Seven neutrons in the 0i13/2 shell with pairing and a quadrupole force: bounds on the ground state

Seven neutrons occupy one j = 13/2 orbit, a finite basis of 14 states, as in the simplest model of ¹⁸⁹Pb on a ¹⁸²Pb core. In MeV,
H = −5 n₀ − 0.82 n₂ − 0.44 n₄ + 0.02 n₆ + 0.41 n₈ + 0.48 n₁₀ − 0.05 n₁₂,
where n_J counts the pairs of angular momentum J = 0, 2, …, 12. The pair energies are those of a quadrupole–quadrupole attraction, rounded, with a further 4 MeV of attraction for J = 0. Bound E, the lowest of the 169 levels with any total spin I.

Bounds are rounded outwards (lower ones down, upper ones up), and the certificate's collected terms down. Gaps and percentages come from the printed numbers.

⟨H⟩ depends only on the mean n_J ≥ 0, so minimizing it under any conditions that every state obeys bounds E from below. There are 7·6/2 = 21 pairs, so E ≥ 21·(−5) = −105. That minimum has n₀ = 21.

The square of the rank-k multipole operator (k = 1, …, 13) can't be negative. Recoupled into pairs, it is G_k = 7 + 2 Σ R_k(J) n_J ≥ 0, with R_k(J) = −14{13/2 13/2 J; 13/2 13/2 k} (a 6j symbol). With v particles unpaired (the seniority), the quasi-spin Casimir gives n₀ = (7 − v)(9 − v)/28. The levels divide into 1 with v = 1, 20 with v = 3, 81 with v = 5 and 67 with v = 7, so n₀ ≤ 12/7.

Of these 14 inequalities the minimum violates eight. Each step imposes the violated one that raises the bound most. Only the closest runners-up are named, and bounds come from the unrounded minima.
1. G₁₃ ≈ 7 − 2 n₀ − 1.3 n₂ − 0.4673 n₄ − 0.0885 n₆ − 0.008 n₈ − 0.0003 n₁₀ − 3×10⁻⁶ n₁₂ is −35 there. Imposing G₁₃ ≥ 0 gives E ≥ −18.38, at n₀ ≈ 3.50 and n₁₂ ≈ 17.50. In its place, n₀ ≤ 12/7 would give −24.39, G₃ (which was −35) would give −42.75 and G₇ (which was −35) would give −45.94.
2. Imposing n₀ ≤ 12/7 gives E ≥ −12.52, at n₀ = 12/7, n₄ ≈ 7.64 and n₁₂ ≈ 11.64. In its place, G₅ (which was −14) would give −13.80, G₃ (which was −12) would give −16.12 and G₇ (which was −3.9) would give −16.29.
3. G₄ = 7 + (7956 n₀ + 3519 n₂ − 2263 n₄ − 3006 n₆ + 1494 n₈ + 2349 n₁₀ − 3861 n₁₂)/3978 is −5.22 there. Imposing G₄ ≥ 0 gives E ≥ −10.75, at n₀ = 12/7, n₄ ≈ 7.64, n₁₀ ≈ 3.34 and n₁₂ ≈ 8.30. In its place, G₃ (which was −5.4) would give −11.97.
4. G₉ = 7 − (193154 n₀ − 96577 n₂ + 74727 n₄ − 68471 n₆ + 59179 n₈ + 38051 n₁₀ + 2171 n₁₂)/96577 is −3.84 there. Imposing G₉ ≥ 0 gives E ≥ −10.67, at n₀ = 12/7, n₂ ≈ 1.17, n₄ ≈ 4.39, n₁₀ ≈ 2.79 and n₁₂ ≈ 10.94. In its place, G₃ (which was −4.5) would give −10.70.
5. G₃ = 7 − (48620 n₀ + 31603 n₂ + 2105 n₄ − 19994 n₆ − 16654 n₈ + 10725 n₁₀ + 17303 n₁₂)/24310 is −7.3 there. Imposing G₃ ≥ 0 gives E ≥ −10.46, at n₀ = 12/7, n₂ ≈ 0.855, n₄ ≈ 4.82, n₆ ≈ 2.06, n₈ ≈ 3.21 and n₁₂ ≈ 8.34.
6. G₅ = 7 − (184756 n₀ + 39083 n₂ − 81415 n₄ − 2886 n₆ + 64614 n₈ − 60159 n₁₀ + 73931 n₁₂)/92378 is −1.40 there. Imposing G₅ ≥ 0 gives E ≥ −10.44, at n₀ = 12/7, n₂ ≈ 0.7332, n₄ ≈ 5.115, n₆ ≈ 2.331, n₈ ≈ 2.625, n₁₀ ≈ 0.5381 and n₁₂ ≈ 7.943.
7. G₁ = 7 − (390 n₀ + 366 n₂ + 310 n₄ + 222 n₆ + 102 n₈ − 50 n₁₀ − 234 n₁₂)/195 is −0.294 there. Imposing G₁ ≥ 0 gives E ≥ −10.33, at n₀ = 12/7, n₂ ≈ 0.682, n₄ ≈ 5.03, n₆ ≈ 2.35, n₈ ≈ 2.60, n₁₀ ≈ 0.639 and n₁₂ ≈ 7.98.
Now all 14 hold, and G₁₃ is no longer tight. For a certificate, subtract the conditions with rounded multipliers, collect terms, and give all 21 pairs the lowest coefficient:
H ≥ H − 3.8 (12/7 − n₀) − 0.34 G₄ − 0.0326 G₉ − 0.489 G₃ − 0.173 G₅ − 0.394 G₁
≥ −16.5145 + 0.2972 n₀ + 0.2950 n₂ + 0.2948 n₄ + 0.2947 n₆ + 0.2943 n₈ + 0.2941 n₁₀ + 0.2944 n₁₂
≥ −16.5145 + 21·0.2941 ≥ −10.34. The unrounded certificate, which isn't printed, proves the stronger −10.33.
Leaving out one group at a time, the linear program falls to −22.40 without the odd-rank G_k, to −12.36 without seniority and to −11.64 without the even-rank G_k.

Trial states in this sector bound E from above. The one of seniority 1, with n_J ≈ 1.71, 1.07, 1.93, 2.79, 3.64, 4.50, 5.36, gives E ≤ −6.85. The best vector in 169 determinants (10 ms), with n_J ≈ 1.67, 0.95, 2.33, 2.90, 3.37, 4.08, 5.70, gives E ≤ −7.06. The best vector's excess of 3.28 MeV over −10.34 comes from the certificate's terms (multiplier times value in the unrounded state), led by 0.34·5.81 for G₄ (60%), 0.489·1.05 for G₃ (16%), 0.394·1.00 for G₁ (12%), 0.173·1.13 for G₅ (6%) and 3.8·0.0398 for (12/7 − n₀) (5%).

For O of the form a†a†a† (T1) or a†a†a (T2), the three-body terms of O†O + OO† ≥ 0 cancel, which leaves 34 matrix conditions on the n_J, of size ≤ 7. Step 7 violates 22, above all T2 at rank 7/2. That one implies 17 n₀ + 39 n₂ + 32 n₄ + n₆ + 14 n₈ + 130 n₁₀ − 91 n₁₂ ≥ 0, where step 7 has −388, and this cut alone gives −9.35. With all 34, a minimum (uncertified) has n_J ≈ 1.71, 0.97, 3.30, 2.88, 2.82, 3.12, 6.20.
conditions | E ≥ | gap | time
sum rules | −105.00 | 1264% | <1 ms
linear program | −10.33 | 42% | 2 ms
+ T1 | −8.60 | 20% | 20 ms
+ T2 | −8.42 | 18% | 60 ms
Gaps to the upper bound are shares of the 7.75 MeV of binding below 0.69, the mean energy of all states. So −8.42 ≤ E ≤ −7.06 MeV, with the lower bound from the T2 row, whose own certificate isn't printed.

For neighbouring particle numbers, the two lower bounds and the upper one are:
neutrons | levels | linear program | + T1, T2 | E ≤
5 | 102 | −8.85 | −7.94 | −6.54
6 | 151 | −11.84 | −9.83 | −9.79
7 | 169 | −10.33 | −8.42 | −7.06
8 | 151 | −11.41 | −9.40 | −9.36
9 | 102 | −8.00 | −7.08 | −5.69
The second difference E(6) + E(8) − 2E(7) is therefore between −5.11 and −2.31 MeV. So E(7) lies above the mean of its neighbours.